Barta's bound for the XXZ model on a closed ladder of 8 rungs with crossed diagonals

For 16 spins 1/2, H = Σ (−SᵢˣSⱼˣ − SᵢʸSⱼʸ + 0.5 SᵢᶻSⱼᶻ) over 40 bonds: the path 1–2–…–16, 1–8, 1–9, 1–10, 1–16, 2–9, 2–10, 2–11, 3–10, 3–11, 3–12, 4–11, 4–12, 4–13, 5–12, 5–13, 5–14, 6–13, 6–14, 6–15, 7–14, 7–15, 7–16, 8–15, 8–16, 9–16. Bound the lowest energy E with total Sᶻ = 0, and the step from E to the lowest energy with Sᶻ = 1.

Bounds are rounded outwards (lower ones down, upper ones up) unless marked “about”. Errors and the step's range come from the printed bounds.

Every exchange element is −1/2, though the graph has odd loops, so E ≥ min Hψ/ψ for any ψ > 0 on the 12,870 configurations with 8 spins down. If a counts antiparallel bonds, ψ = 1 has Hψ/ψ = 5 − 0.75a. As a is at most 32 and averages 40×2×8×8/(16×15) = 64/3, −19 ≤ E ≤ −11.000.

Take ψ = tᵃ with t = 1.12. Exchanging an antiparallel bond's spins adds −½t^(the change in a) to the diagonal energy. The worst configuration at each a:
a | configurations | down spins of the worst | Hψ/ψ
32 | 2 | {1,3,5,7,9,11,13,15} | −3 − ½(32t⁻⁴) ≥ −13.169
28 | 64 | {1,3,5,6,7,9,11,13} | −2 − ½(t⁴ + 2 + 12t⁻² + 13t⁻⁴) ≥ −12.701
26 | 480 | {1,3,4,6,7,9,11,14} | −1.5 − ½(14 + 8t⁻² + 4t⁻⁴) ≥ −12.960
24 | 2968 | {1…8} | −1 − ½(24) ≥ −13.000
22 | 4864 | {1,2,4,5,6,8,9,12} | −0.5 − ½(t⁴ + 6t² + 12 + 2t⁻² + t⁻⁴) ≥ −12.165
20 | 1984 | {1,2,4,5,6,8,9,13} | −½(16t² + 4) ≥ −12.036
18 | 1600 | {1,2,4,5,6,9,10,13} | 0.5 − ½(6t⁴ + 8t² + 4) ≥ −11.239
16 | 548 | {1,2,5,6,9,10,13,14} | 1 − ½(16t⁴) ≥ −11.589
14 | 256 | {1,2,3,4,6,9,10,11} | 1.5 − ½(6t⁴ + 2t² + 4 + 2t⁻²) ≥ −7.273
12 | 64 | {1…5,9,10,11} | 2 − ½(5t⁴ + 4t² + 2 + t⁻⁴) ≥ −5.761
10 | 32 | {1,2,3,4,8,9,10,11} | 2.5 − ½(8t⁴ + 2) ≥ −4.795
8 | 8 | {1,2,3,4,9,10,11,12} | 3 − ½(8t⁴) ≥ −3.295
So E ≥ −13.169.

For comparison, a star of d bonds with Sᶻ = m has its lowest level at −Δ/4 − ½√((d+1)²/4 + (Δ² − 1)m²) if |m| ≤ (d − 1)/2, where Δ = 0.5 is the zz coupling. Its polarized states, at Δd/4, lie higher. H is half the sum of the stars of 5 bonds around every site, with the minima −0.125 − 6/4, so E ≥ ½(−16×1.625) = −13.

The eigenvector certifies −12.07494 ≤ E ≤ −12.07493. Barta's and Rayleigh's bounds, each optimized, with parameters counted after symmetry and errors relative to that upper end:
  tᵃ (1 parameter): −13.001 (7.7%) and −11.944 (1.1%)
  a factor per bond (2 parameters): −12.857 (6.5%) and −11.980 (0.79%)
  + pairs at distance 2 (3 parameters): −12.790 (5.9%) and −12.061 (0.12%)
  + all pairs (4 parameters, 0.1 s): −12.335 (2.2%) and −12.0737 (0.010%)
Rayleigh's best t is about 1.207, and at its unrounded value Barta's bound is about −16.0.

With 7 spins down, such functions give [−11.924, −11.79425]. So by them alone the step lies between −11.924 + 12.0737 = 0.1497 and −11.79425 + 12.335 = 0.54075. That sector's eigenvector certifies [−11.79504, −11.79503], and the two eigenvectors narrow the difference to [0.27989, 0.27991].